A ladder of bounds on the lowest ¹Σ⁺, ³Σ⁺ and ³Π levels of BeH₂⁴⁺ (line with spacings R and 5R/4, R = 1.25 bohr)

Two electrons move in the continuum around fixed nuclei: H(1), H(2) and Be lie on a line in that order, with spacings R and 5R/4, where R = 1.25. In atomic units Ĥ = h₁ + h₂ + 1/r₁₂, with h = −∇²/2 − 1/r_H(1) − 1/r_H(2) − 4/r_Be. Energies omit the nuclear repulsion, 1/1.25 + 4/1.5625 + 4/2.8125 ≈ 4.782. The point group is C∞v, of whose rotations about the z axis only multiples of 45° are used to sort the states. In each of the sectors ¹Σ⁺ (totally symmetric), ³Σ⁺ and ³Π (transforming like x), the levels are E₀ ≤ E₁ ≤ …, with each multiplet counted once. Enclose E₀.

Bounds are rounded outwards (lower ones and ρ down, upper ones up). Percentage gaps come from the printed numbers.

The simplest bound unites the centres. With the hydrogen-like g_A = −∇²/2 − 6/r_A, h = (1/6)g_H(1) + (1/6)g_H(2) + (2/3)g_Be, so dropping the repulsion and filling each g's shells gives at least −36 for singlets (1s²) and −22.5 for triplets (1s 2s). The states of h below −1.16 are counted by the eigenvalues above 1 of its Birman–Schwinger kernel. Expanding that in 1518 Sturmians, with a bound on the rest, shows that eigenvalue number 19 is at most 0.967, so there are only 18: 8×σ + 4×π + δ. Gaussian orbitals |i⟩ approximate those, and 7×σ + 3×π + δ more allow for correlation. Bounds on their residuals prove h ≥ Σ eᵢ|i⟩⟨i| − 1.16(1 − P), where P projects on all 33. These are the main ones used below, with their radius about the centre of charge, their mean inverse distance from each kind of centre (which shows where they sit) and their e:

orbital | √⟨r²⟩ | ⟨1/r_H(1)⟩ | ⟨1/r_H(2)⟩ | ⟨1/r_Be⟩ | e
1σ | 0.840 | 0.36 | 0.64 | 4.00 | −9.002
2σ | 1.16 | 0.65 | 1.37 | 0.87 | −3.651
1π | 1.42 | 0.37 | 0.61 | 1.02 | −2.928
3σ | 1.87 | 0.29 | 0.44 | 1.04 | −2.710
4σ | 1.9 | 1.08 | 0.83 | 0.67 | −2.495
2π | 2.1 | 0.51 | 0.63 | 0.55 | −1.868
5σ | 2.5 | 0.47 | 0.72 | 0.50 | −1.776
3π | 3.0 | 0.27 | 0.37 | 0.49 | −1.478
4π | 3.1 | 0.45 | 0.41 | 0.39 | −1.199

¹Σ⁺ has 15·16/2 (σ⊗σ) + 7·8/2 (π⊗π) + 2·3/2 (δ⊗δ) = 151 configurations. ³Σ⁺ has 15·14/2 (σ⊗σ) + 7·6/2 (π⊗π) + 2·1/2 (δ⊗δ) = 127 configurations. ³Π has 15·7 (σ⊗π) + 7·2 (π⊗δ) = 119 configurations. Without repulsion a configuration has its bare energy, the sum of its e. A state with an electron outside P is only known to lie above −9.002 − 1.16 = −10.162, a ceiling on every bound from these orbitals. Bazley's projection restores part of the repulsion: by Cauchy–Schwarz, 1/r₁₂ is at least the operator that is (Q r₁₂ Q)⁻¹ on a set Q of configurations and 0 elsewhere, so that replacement lowers every level.

Alone in Q, a configuration is lifted by 1/⟨r₁₂⟩, which is less than its true ⟨1/r₁₂⟩, while the others stay at their bare energies. The lowest few are:

sector | configuration | bare | ⟨r₁₂⟩ | bare + 1/⟨r₁₂⟩ | ⟨1/r₁₂⟩
¹Σ⁺ | (1σ)² | −9.002 − 9.002 = −18.004 | 0.5474 | −16.18 | 2.50
¹Σ⁺ | 1σ 2σ | −9.002 − 3.651 = −12.653 | 1.518 | −11.99 | 0.870
¹Σ⁺ | 1σ 3σ | −9.002 − 2.710 = −11.712 | 1.383 | −10.99 | 1.01
¹Σ⁺ | 1σ 4σ | −9.002 − 2.495 = −11.497 | 2.234 | −11.05 | 0.665
³Σ⁺ | 1σ 2σ | −9.002 − 3.651 = −12.653 | 1.556 | −12.01 | 0.760
³Σ⁺ | 1σ 3σ | −9.002 − 2.710 = −11.712 | 1.426 | −11.01 | 0.841
³Σ⁺ | 1σ 4σ | −9.002 − 2.495 = −11.497 | 2.256 | −11.05 | 0.582
³Σ⁺ | 1σ 5σ | −9.002 − 1.776 = −10.778 | 2.482 | −10.38 | 0.493
³Π | 1σ 1π | −9.002 − 2.928 = −11.930 | 1.311 | −11.17 | 0.921
³Π | 1σ 2π | −9.002 − 1.868 = −10.870 | 2.298 | −10.43 | 0.529
³Π | 1σ 3π | −9.002 − 1.478 = −10.480 | 2.675 | −10.11 | 0.472
³Π | 1σ 4π | −9.002 − 1.199 = −10.201 | 3.204 | −9.89 | 0.387

With Q made of all configurations of the lowest orbitals (12 s in all), each sector's first two levels are bounded as follows:

orbitals | size of Q in ¹Σ⁺ | E₀ ≥ | E₁ ≥ | size of Q in ³Σ⁺ | E₀ ≥ | E₁ ≥ | size of Q in ³Π | E₀ ≥ | E₁ ≥
1 | 1 | −16.178 | −12.653 | 0 | −12.653 | −11.712 | 0 | −11.930 | −10.870
2 | 3 | −16.161 | −11.983 | 1 | −12.011 | −11.712 | 0 | −11.930 | −10.870
4 | 4 | −16.157 | −11.981 | 1 | −12.011 | −11.712 | 2 | −11.166 | −10.870
5 | 7 | −16.126 | −11.979 | 3 | −12.007 | −11.497 | 3 | −11.163 | −10.870
8 | 13 | −16.113 | −11.952 | 7 | −11.985 | −11.021 | 8 | −11.154 | −10.480
13 | 22 | −16.110 | −11.949 | 13 | −11.983 | −11.020 | 18 | −11.138 | −10.414
18 | 47 | −16.094 | −11.940 | 34 | −11.976 | −11.000 | 36 | −11.136 | −10.406
26 | 79 | −16.062 | −11.922 | 61 | −11.963 | −10.991 | 72 | −11.109 | −10.385
33 | 151 | −15.816 | −11.898 | 127 | −11.951 | −10.962 | 119 | −11.088 | −10.380

For a normalized ψ of K symmetrized correlated Gaussians, λ = ⟨Ĥ⟩ is an upper bound and r = (Ĥ − λ)ψ is the residual. If λ < ρ ≤ E₁, then (Ĥ − E₀)(Ĥ − ρ) ≥ 0, which gives Temple's E₀ ≥ λ − ‖r‖²/(ρ − λ). Even with half its kinetic energy, h is certified to stay above −18.5. So with T the electrons' kinetic energy and any s > 0, Ĥ + c ≥ (T + s)/2 for c = 37 + s/2. Dividing the product by Ĥ + c discounts the residual's short wavelengths, and gives the weighted bound E₀ ≥ λ − μ(ρ + c)/(ρ − λ) for a certified μ ≥ 2⟨r|(T + s)⁻¹|r⟩. Both norms are rounded up far enough to cover the rounding of λ.

¹Σ⁺ has ρ = −11.898, s = 10 and c = 42:

K | λ | ‖r‖² | μ | Temple's bound | weighted bound | seconds
2 | −15.315 | 119 | 0.711 | −50.2 | −21.579 | 0.04
4 | −15.564 | 83.2 | 0.200 | −38.3 | −17.207 | 0.08
8 | −15.645 | 39.5 | 0.0242 | −26.2 | −15.840 | 0.1
16 | −15.6543 | 17.5 | 0.00292 | −20.32 | −15.6778 | 0.3
32 | −15.65546 | 5.90 | 0.000255 | −17.23 | −15.65751 | 0.8
64 | −15.655560 | 2.07 | 1.73×10⁻⁵ | −16.207 | −15.655699 | 2.2
128 | −15.6555664 | 1.23 | 1.35×10⁻⁶ | −15.983 | −15.6555773 | 7.7

In the last row ρ − λ = 3.7575664, so the weighted bound subtracts 1.35×10⁻⁶·30.102/3.7575664 ≤ 0.0000109.

³Σ⁺ has ρ = −10.962, s = 10 and c = 42:

K | λ | ‖r‖² | μ | Temple's bound | weighted bound | seconds
4 | −11.806 | 53.4 | 0.162 | −75.1 | −17.764 | 0.07
8 | −11.887 | 37.0 | 0.0800 | −51.9 | −14.572 | 0.1
16 | −11.927 | 19.7 | 0.0235 | −32.4 | −12.683 | 0.4
32 | −11.938 | 10.6 | 0.00417 | −22.8 | −12.071 | 0.8
64 | −11.9406 | 4.03 | 0.000380 | −16.06 | −11.9527 | 2.2
128 | −11.94074 | 1.39 | 4.12×10⁻⁵ | −13.37 | −11.94205 | 5.7
256 | −11.940763 | 0.969 | 5.07×10⁻⁶ | −12.931 | −11.940924 | 24

In the last row ρ − λ = 0.978763, so the weighted bound subtracts 5.07×10⁻⁶·31.038/0.978763 ≤ 0.000161.

³Π has ρ = −10.38, s = 10 and c = 42 (its Gaussians also reach ³Φ, which Bazley's bound puts above −10.162):

K | λ | ‖r‖² | μ | Temple's bound | weighted bound | seconds
4 | −10.981 | 52.0 | 0.153 | −97.6 | −19.031 | 0.1
8 | −11.053 | 29.0 | 0.0290 | −54.2 | −12.416 | 0.2
16 | −11.071 | 13.4 | 0.00644 | −30.5 | −11.366 | 0.5
32 | −11.0750 | 6.45 | 0.000914 | −20.36 | −11.1166 | 1.3
64 | −11.07540 | 2.23 | 0.000147 | −14.29 | −11.08209 | 3.6
128 | −11.07545 | 1.43 | 3.68×10⁻⁵ | −13.14 | −11.07713 | 12
256 | −11.075470 | 1.15 | 1.11×10⁻⁵ | −12.73 | −11.075975 | 39

In the last row ρ − λ = 0.695470, so the weighted bound subtracts 1.11×10⁻⁵·31.62/0.695470 ≤ 0.000505.

Here are the lower bounds together. In brackets is each one's gap to the best upper bound, relative to the ionization energy (the ion's ground energy, from a separate trial function, less this level's upper bound: −8.998 + 15.655 = 6.657 for ¹Σ⁺, −8.998 + 11.940 = 2.942 for ³Σ⁺, −8.998 + 11.075 = 2.077 for ³Π).

method | ¹Σ⁺ | ³Σ⁺ | ³Π
united centres | −36 (306%) | −22.5 (359%) | −22.5 (550%)
bare | −18.004 (35%) | −12.653 (24%) | −11.930 (41%)
Bazley, one configuration | −16.178 (7.8%) | −12.011 (2.4%) | −11.168 (4.5%)
Bazley, 33 orbitals | −15.816 (2.4%) | −11.951 (0.35%) | −11.088 (0.60%)
Temple | −15.983 (4.9%) | −12.931 (34%) | −12.73 (80%)
weighted | −15.6555773 (0.00016%) | −11.940924 (0.0055%) | −11.075975 (0.024%)
E₀ ∈ | [−15.6555773, −15.6555664] | [−11.940924, −11.940763] | [−11.075975, −11.075470]

³Σ⁺ − ¹Σ⁺ is in [3.7146424, 3.7148143], and the first row whose bound on ³Σ⁺ proves that order is "bare". ³Π − ¹Σ⁺ is in [4.5795914, 4.5801073], and the first row whose bound on ³Π proves that order is "bare". Adding at least 4.782 for the centres puts ¹Σ⁺ above −10.874, at least 2.723 above separated ground-state Be²⁺ + H⁺ + H⁺ (at most −(4 − 5/16)² ≤ −13.597, by a screened 1s² trial function). Adding at least 4.782 for the centres puts ³Σ⁺ above −7.159, at least 1.341 above separated ground-state Be³⁺ + H + H⁺ (−8 − 1/2 = −8.5). The lowest triplet is ³Σ⁺, as the same methods give ³Π ≥ −11.075975 and at least −10.162 in every other sector. The last trial functions have these means, which are not bounds (Σ runs over the electrons, and equivalent centres are averaged):

state | kinetic energy | r₁₂ | 1/r₁₂ | Σ1/r_H(1) | Σ1/r_H(2) | Σ1/r_Be
¹Σ⁺ | 13.627 | 0.620 | 2.186 | 0.715 | 1.295 | 7.365
³Σ⁺ | 9.409 | 1.78 | 0.654 | 1.123 | 2.027 | 4.713
³Π | 9.360 | 1.56 | 0.775 | 0.737 | 1.245 | 4.807